Counting the levels of the field of an exponential charge

In the continuum in three dimensions, H = −½∇² + V(r) in atomic units, with V(r) = −1/r + (1/r + 3)e^(−6r). For E = −0.006, −0.01 and −0.024, limit the number N(ℓ) of levels below E with angular momentum ℓ, and the total Σ(2ℓ + 1)N(ℓ).

Limits and their constants are rounded outwards to the digits shown (lower ones down, upper ones up), before being turned into whole counts; bounds on q may have an extra margin. The tables' limits and the percentages come from the printed numbers.

In t = ln r, N(ℓ) counts the levels of −d²/dt² − q below −λ², where λ = ℓ + ½ and q = r²(E − V)/0.5. At E = −0.006, q = 2r − 0.012r² + (−2r − 6r²)e^(−6r), which peaks at r ≈ 83 and vanishes at 167. As q ≤ 83.34 ≤ 9.5², only ℓ ≤ 8 can count (Hardy). Each nodal interval needs its own share of ∫q₊^p dt, where q₊ = max(q, 0) (Bargmann for p = 1, otherwise Glaser–Martin–Grosse–Thirring):
∫q₊ dt ≈ 166.17, times 1/2, gives N ≤ 83.09/λ
∫q₊² dt ≈ 9258.9, times 3/16, gives N ≤ 1737/λ³
∫q₊⁴ dt ≈ 4.4092×10⁷, times 945/8192, gives N ≤ 5087000/λ⁷
∫√q₊ dt ≈ 27.754, times 2/π, gives N ≤ 17.67, as V is monotonic (Calogero–Cohn)
Solvable wells in t, with y ∝ r^b, give both limits. Morse's c + A(2y − y²) has ⌈(√A − √(λ² − c))/|b| − ½⌉ levels. A negative count means none. Interval arithmetic proves:
(a) Aimed at ℓ = 0, y = r/83 allows q ≥ −0.2 + 83(2y − y²), so N ≥ ⌈8.610 − √(λ² + 0.2)⌉.
(b) Aimed at ℓ = 6, y = r/83 allows q ≤ 2.4 + 81(2y − y²), so N ≤ ⌈8.500 − √(λ² − 2.4)⌉ for λ² > 2.4.
(c) Aimed at ℓ = 0, y = r/90 allows q ≤ 91(2y − y²), so N ≤ ⌈9.040 − λ⌉.
The table has the three integral limits that depend on λ, which are to be rounded down, and the lettered ones, which are to be rounded up. Then come the range that all the limits prove, Calogero and Cohn's included, and the true N from a validated node count.
ℓ | p=1 | p=2 | p=4 | (a) | (b) | (c) | proved | N
0 | 166.2 | 13900 | 652000000 | 7.93 | none | 8.54 | 8–9 | 9
1 | 55.4 | 515 | 298000 | 7.04 | none | 7.54 | 8 | 8
2 | 33.3 | 112 | 8340 | 6.07 | 6.54 | 6.54 | 7 | 7
3 | 23.8 | 40.6 | 791 | 5.08 | 5.37 | 5.54 | 6 | 6
4 | 18.5 | 19.1 | 137 | 4.08 | 4.28 | 4.54 | 5 | 5
5 | 15.2 | 10.5 | 33.5 | 3.09 | 3.23 | 3.54 | 4 | 4
6 | 12.8 | 6.33 | 10.4 | 2.09 | 2.19 | 2.54 | 3 | 3
7 | 11.1 | 4.12 | 3.82 | 1.09 | 1.17 | 1.54 | 2 | 2
8 | 9.78 | 2.83 | 1.59 | 0.09 | 0.15 | 0.54 | 1 | 1
The total, 285, is bracketed by 8 + 24 + 35 + 42 + 45 + 44 + 39 + 30 + 17 = 284 and 9 + 24 + 35 + 42 + 45 + 44 + 39 + 30 + 17 = 285. For ℓ ≤ 8, Bargmann alone allows 1458, and all the integrals 675. Numerically, as λ rises from ½, N drops at λ ≈ 0.55, 1.63, 2.63, 3.63, 4.63, 5.63, 6.63, 7.63 and 8.63. These have Σλ ≈ 41.59 and Σλ³ ≈ 1727, which are 50% and 99% of their Lieb–Thirring limits, 83.09 and 1737.

At E = −0.01, q = 2r − 0.02r² + (−2r − 6r²)e^(−6r), which peaks at r ≈ 50 and vanishes at 100. As q ≤ 50.01 ≤ 7.5², only ℓ ≤ 6 can count. The integrals are about 99.500, 3332.96, 5714300 and 21.290, so N ≤ 49.76/λ, 624.93/λ³, 659200/λ⁷ and 13.56.
(a) Aimed at ℓ = 0, y = r/50 allows q ≥ −0.2 + 50(2y − y²), so N ≥ ⌈6.571 − √(λ² + 0.2)⌉.
(b) Aimed at ℓ = 0, y = r/50 allows q ≤ 50(2y − y²), so N ≤ ⌈6.572 − λ⌉.
ℓ | p=1 | p=2 | p=4 | (a) | (b) | proved | N
0 | 99.6 | 5000 | 84400000 | 5.90 | 6.08 | 6–7 | 6
1 | 33.2 | 186 | 38600 | 5.005 | 5.08 | 6 | 6
2 | 19.91 | 39.996 | 1090 | 4.03 | 4.08 | 5 | 5
3 | 14.3 | 14.6 | 103 | 3.04 | 3.08 | 4 | 4
4 | 11.1 | 6.86 | 17.7 | 2.04 | 2.08 | 3 | 3
5 | 9.05 | 3.76 | 4.33 | 1.05 | 1.08 | 2 | 2
6 | 7.66 | 2.28 | 1.35 | 0.05 | 0.08 | 1 | 1
The total, 139, is bracketed by 6 + 18 + 25 + 28 + 27 + 22 + 13 = 139 and 7 + 18 + 25 + 28 + 27 + 22 + 13 = 140.

At E = −0.024, q = 2r − 0.048r² + (−2r − 6r²)e^(−6r), which peaks at r ≈ 21 and vanishes at 41.7. As q ≤ 20.84 ≤ 5.5², only ℓ ≤ 4 can count. The integrals are about 41.167, 578.33, 172230 and 13.414, so N ≤ 20.59/λ, 108.5/λ³, 19870/λ⁷ and 8.54.
(a) Aimed at ℓ = 3, y = r/21 allows q ≥ −1.21 + 22(2y − y²), so N ≥ ⌈4.190 − √(λ² + 1.21)⌉.
(b) Aimed at ℓ = 0, y = r/19 allows q ≥ −0.2 + 19(2y − y²), so N ≥ ⌈3.858 − √(λ² + 0.2)⌉.
(c) Aimed at ℓ = 0, y = r/21 allows q ≤ 21(2y − y²), so N ≤ ⌈4.083 − λ⌉.
ℓ | p=1 | p=2 | p=4 | (a) | (b) | (c) | proved | N
0 | 41.2 | 868 | 2550000 | 2.98 | 3.18 | 3.59 | 4 | 4
1 | 13.8 | 32.2 | 1170 | 2.32 | 2.29 | 2.59 | 3 | 3
2 | 8.24 | 6.95 | 32.6 | 1.45 | 1.31 | 1.59 | 2 | 2
3 | 5.89 | 2.54 | 3.09 | 0.52 | 0.32 | 0.59 | 1 | 1
4 | 4.58 | 1.20 | 0.54 | −0.45 | −0.67 | −0.41 | 0 | 0
The total is exactly 4 + 9 + 10 + 7 = 30.

Where the rounded working above lands on a short decimal, the bound is taken one unit further out, to allow for the digits not shown.